Saturation field of competing exchange on the bilayer martini lattice, J = (1, 1, 1, −2)

Spins 1/2 sit on the infinite bilayer martini lattice. Its 2D cell has eight sites (A1 to A6, B1, B2), and B1(0,−1) is B1 shifted by (0,−1) cells. Each cell's 16 bonds form four symmetry classes:
class 1, J₁ = 1: A1–A2, A1–A4, A2–A4, A3–A5, A3–A6, A5–A6 (in a layer, making triangles)
class 2, J₂ = 1: A1–B1(0,−1), A2–B1(−1,0), A3–B2(−1,0), A4–B1, A5–B2, A6–B2(0,−1) (in a layer, making three-arm stars)
class 3, J₃ = 1: A1–A6, A2–A3, A4–A5 (rungs, making dimers)
class 4, J₄ = −2: B1–B2 (rungs, making dimers)
H = Σ J Sᵢ·Sⱼ − h Σ Sᶻᵢ counts each bond once, with ħ = 1. Bound h*, the least h at which the fully polarized state is a ground state.

Bounds are rounded outwards (lower ones down, upper ones up), and a tiny safety margin can shift even round values. Gaps come from the printed bounds.

Let p₁, p₂, p₃, p₄ average the singlet projector Π = 1/4 − S·S by class, and n average ν = 1/2 − Sᶻ. A cell's energy exceeds the polarized state's by −6p₁ − 6p₂ − 3p₃ + 2p₄ + 8hn. Since 0 ≤ Πᵢⱼ ≤ νᵢ + νⱼ, and the antiferromagnetic couplings sum to 4 at A1 and 3 at B1, h* ≤ 4.

Give a magnon, or one flipped spin, the amplitudes u = 4, −2, 2, −2, 2, −4, 1, −1 on A1, A2, A3, A4, A5, A6, B1, B2, changing sign with each step along the second axis. A bond's Π is then (Δu)²/2, and by class Σ(Δu)² is 4 × 6² = 144, 4 × 3² + 2 × 5² = 86, 2 × 4² + 8² = 96 and 4. So h* ≥ (144 + 86 + 96 − 2 × 4)/(2 × 50) = 159/50 = 3.18.

This optimized state lies below the polarized one for h under its entry, by interval arithmetic.
state | h* ≥
one magnon, with Bloch phases (120°, −120°) per cell | 3.202
A search for compact bound states of two, three or four magnons found none that beats one magnon.

Spread the coefficients of −6p₁ − 6p₂ − 3p₃ + 2p₄ + 8hn over a cluster to make an operator W, perhaps with added terms whose weights cancel over equivalent places. If W ≥ 0, then summing its symmetry copies shows that no state lies below the polarized one, so h* ≤ h. Here is one of 5 clusters tried with tuned weights, the best trade-off of bound and simplicity in its size range:
I, A1 with its four neighbours and one further site: A1, B1(0,−1), A6, B2(0,−1), A2, A4
The table has the best h at which a search by Newton's method certified each, to 0.001, with the number of free weights in brackets.
cluster | sites | equal weights | tuned weights | added pair terms | added three-site terms | gap relative to 3.202 | seconds
I | 6 | 4.390 | 3.203 (5) | 3.203 (11) | 3.203 (20) | 0.031% | 0.9

At h = 3.21, number the sites of I from 1 to 6 and share out these weights evenly:
Π, class 1, total −6: −4 over 1–5, 1–6; −2 over 5–6
Π, class 2, total −6: −2.78 over 1–2; −3.22 over 3–4
Π, class 3, total −3: −3 over 1–3
Π, class 4, total 2: 2 over 2–4
ν, A sites, total 19.26: 7.97 over 1; 5.27 over 3; 6.02 over 5, 6
ν, B sites, total 6.42: 2.83 over 2; 3.59 over 4
With 1 to 6 flipped spins, W's lowest levels are 0.010, 0.56, 1.9, 5.7, 12, 26. Interval Cholesky factorization proves W ≥ 0.0099 outside the polarized state, where it vanishes, so h* ≤ 3.21. The table's 3.203 comes from a separate certificate at that h, with the weights tuned to seven decimals.

The best upper bound is the table's entry for I with tuned weights, whose certificate isn't printed. So 3.202 ≤ h* ≤ 3.203. The two sides are only 0.001 apart.